Bounds on the spin states of a ligand-bridged ring of ions of spin 1, 1/2 and 1/2, with a hole

The cluster has seven orbitals and nine electrons, with model parameters in eV:
- ion A: orbitals d₁ and d₂ at ε = −3.4; U = 5, J = 0.8
- ligands L, M and P: orbital p at ε = −3; U = 3
- ions B and C: orbital d₁ at ε = 0; U = 5
Each atom has Σ εᵢnᵢ + U Σ nᵢ↑nᵢ↓, plus Kanamori's (U − 5J/2)nᵢnⱼ − 2J Sᵢ·Sⱼ + J(c†ᵢ↑c†ᵢ↓cⱼ↓cⱼ↑ + h.c.) for each pair of its orbitals. The hopping −t Σσ (c†ᵢσ cⱼσ + h.c.) has t = 1.2 for A(d₁)–L(p), B(d₁)–L(p), B(d₁)–M(p), C(d₁)–M(p), C(d₁)–P(p) and A(d₁)–P(p); t = −0.5 for L(p)–M(p), M(p)–P(p) and P(p)–L(p).

E(S) is this finite model's lowest energy with total spin S, measured from −13.2 eV, the rounded minimum without hopping. Which spin is lowest, and how much of the Hilbert space does a proof need?

Bounds are rounded outwards (lower ones down, upper ones up, after a tiny safety margin that can shift even round values). Unless stated otherwise, differences and percentages come from the printed numbers.

Write n(s) for an atom with n electrons and spin s. The atomic multiplets used below are
- A: 1(1/2) at −3.4; 2(1) at −4.2; 2(0) at −2.6; 3(1/2) at 0.8
- L, M and P: 1(1/2) at −3; 2(0) at −3
- B and C: 0(0) at 0; 1(1/2) at 0; 2(0) at 5

Sort the states of spin S into classes by the multiplet on each atom, merging classes that differ by a symmetry of the bond pattern. If a state's parts have lengths xₖ, then ⟨H⟩ ≥ Σ fₖxₖ² − 2Σ τₖₗxₖxₗ, where fₖ is class k's atomic energy and τₖₗ, for l < k, is the norm of the hopping between two classes. So this comparison matrix's lowest eigenvalue bounds E(S) from below. H also conserves the parity of the electron count in each of {A(d₁), L(p), B(d₁), M(p), C(d₁), P(p)} and A(d₂), so each parity sector can have its own matrix, and E(S) is at least the least of their bounds. Numerically a lowest state lies in (even, odd) for S = 1/2, 3/2 and 5/2. There the matrix has 66 classes for S = 1/2, 47 classes for S = 3/2 and nine classes for S = 5/2, of which the table lists the main ones. Hopping within a class lowers f by the amount shown.

class | A L B M C P | f | τ to earlier rows, S = 1/2 | τ to earlier rows, S = 3/2 | τ to earlier rows, S = 5/2 | x² at the bound, S = 3/2 | true weight
1 | 2(1) 2(0) 1(1/2) 1(1/2) 1(1/2) 2(0) | 0 | – | – | – | 0.150 | 0.199
2 | 2(1) 2(0) 1(1/2) 2(0) 0(0) 2(0) | 0 | 2.08 to 1 | 2.08 to 1 | no such state | 0.170 | 0.234
3 | 2(1) 2(0) 1(1/2) 2(0) 1(1/2) 1(1/2) | 0 | 0.707 to 1, 1.70 to 2, 0.500 within | 0.707 to 1, 1.70 to 2, 0.500 within | 0.707 to 1, 0.500 within | 0.308 | 0.305
4 | 1(1/2) 2(0) 1(1/2) 2(0) 1(1/2) 2(0) | 0.8 | 2.08 to 3 | 2.08 to 3 | no such state | 0.066 | 0.057
5 | 2(0) 2(0) 1(1/2) 1(1/2) 1(1/2) 2(0) | 1.6 | – | – | no such state | 0.004 | 0.00004
6 | 2(0) 2(0) 1(1/2) 2(0) 0(0) 2(0) | 1.6 | 2.08 to 5 | no such state | no such state | – | –
7 | 2(0) 2(0) 1(1/2) 2(0) 1(1/2) 1(1/2) | 1.6 | 1.20 to 4, 0.707 to 5, 1.70 to 6, 0.500 within | 1.20 to 4, 0.707 to 5, 0.500 within | no such state | 0.016 | 0.008
8 | 2(1) 1(1/2) 2(0) 2(0) 1(1/2) 1(1/2) | 5 | 1.20 to 3 | 1.20 to 3 | 1.20 to 3 | 0.022 | 0.015
9 | 2(1) 2(0) 0(0) 2(0) 2(0) 1(1/2) | 5 | 1.20 to 2, 1.70 to 8 | 1.20 to 2, 1.70 to 8 | no such state | 0.014 | 0.012
10 | 2(1) 2(0) 1(1/2) 1(1/2) 2(0) 1(1/2) | 5 | 1.70 to 1, 1.20 to 3, 0.500 to 8, 1.70 to 9 | 1.70 to 1, 1.20 to 3, 0.500 to 8, 1.70 to 9 | 1.70 to 1, 1.20 to 3, 0.500 to 8 | 0.049 | 0.037
11 | 2(1) 2(0) 2(0) 1(1/2) 1(1/2) 1(1/2) | 5 | 1.20 to 3, 0.500 to 8, 0.500 to 10 | 1.20 to 3, 0.500 to 8, 0.500 to 10 | 1.20 to 3, 0.500 to 8, 0.500 to 10 | 0.023 | 0.015
12 | 3(1/2) 1(1/2) 1(1/2) 2(0) 1(1/2) 1(1/2) | 5 | 1.70 to 3, 1.47 to 7 | 1.70 to 3, 1.47 to 7 | 1.70 to 3 | 0.029 | 0.016
13 | 3(1/2) 2(0) 0(0) 2(0) 1(1/2) 1(1/2) | 5 | 1.20 to 2, 1.20 to 6, 2.40 to 12 | 1.20 to 2, 1.70 to 12 | no such state | 0.013 | 0.012
14 | 3(1/2) 2(0) 1(1/2) 1(1/2) 1(1/2) 1(1/2) | 5 | 1.70 to 1, 1.70 to 5, 0.707 to 12, 1.70 to 13, 0.500 within | 1.70 to 1, 1.70 to 5, 0.707 to 12, 1.70 to 13, 0.500 within | 1.70 to 1, 0.707 to 12, 0.500 within | 0.030 | 0.019
the rest | … | … | … | … | … | 0.106 | 0.071

With their entries unrounded, the whole matrices' lowest eigenvalues are at least −5.750, −5.479 and −2.463. Next, keep all states below a cut in f. Alone they give an upper bound. Keeping their coupling to the rest, whose own block is replaced by floors from its comparison matrix, gives a lower bound. For S = 3/2 the cuts keep 13, 19, 94, 124 and 210 of 224 states. The last row is a verified diagonalization, and the others took 2.2 s in all.

method | E(1/2) | E(3/2) | E(5/2)
classes by charge alone | ≥ −6.074 | ≥ −5.762 | ≥ −2.468
classes by multiplet | ≥ −6.036 | ≥ −5.620 | ≥ −2.468
classes by multiplet and parity | ≥ −5.750 | ≥ −5.479 | ≥ −2.463
cut at 1 eV | [−5.750, −3.171] | [−5.479, −3.296] | [−1.640, −0.999]
cut at 3 eV | [−5.750, −3.182] | [−5.479, −3.318] | [−1.640, −0.999]
cut at 6 eV | [−4.998, −4.146] | [−4.938, −4.317] | [−1.501, −1.481]
cut at 10 eV | [−4.624, −4.433] | [−4.797, −4.634] | [−1.501, −1.481]
cut at 16 eV | [−4.558, −4.554] | [−4.755, −4.751] | [−1.501, −1.500]
all states | [−4.5570, −4.5569] | [−4.7546, −4.7545] | [−1.5009, −1.5008]

For S = 3/2 the multiplet bound in the sector shown misses the last row's upper end by 0.7245 eV, or 15% of |E(3/2)|, which measures the gain from hopping. Making the true state's couplings between classes all negative accounts for 2% of the unrounded slack; that part is interference around loops of classes. The ground state is a quartet, and the doublet is 197.5 to 197.7 meV higher. Given its upper bound, the rows down to the cut at 10 eV already exclude the other spins shown. Comparing the bounds by multiplet and parity with each other would wrongly favour S = 1/2.

With every hopping scaled, the bound by multiplet and parity and a numerical eigenvector give these brackets.

factor | E(1/2) | E(3/2) | E(5/2) | width/|E(3/2)|
0.25 | [−0.976, −0.880] | [−0.974, −0.904] | [−0.357, −0.285] | 7.7%
0.5 | [−2.262, −1.949] | [−2.236, −2.026] | [−0.909, −0.635] | 10%
1.5 | [−10.132, −7.620] | [−9.402, −7.906] | [−4.387, −2.533] | 19%
2 | [−14.958, −10.968] | [−13.700, −11.303] | [−6.506, −3.683] | 21%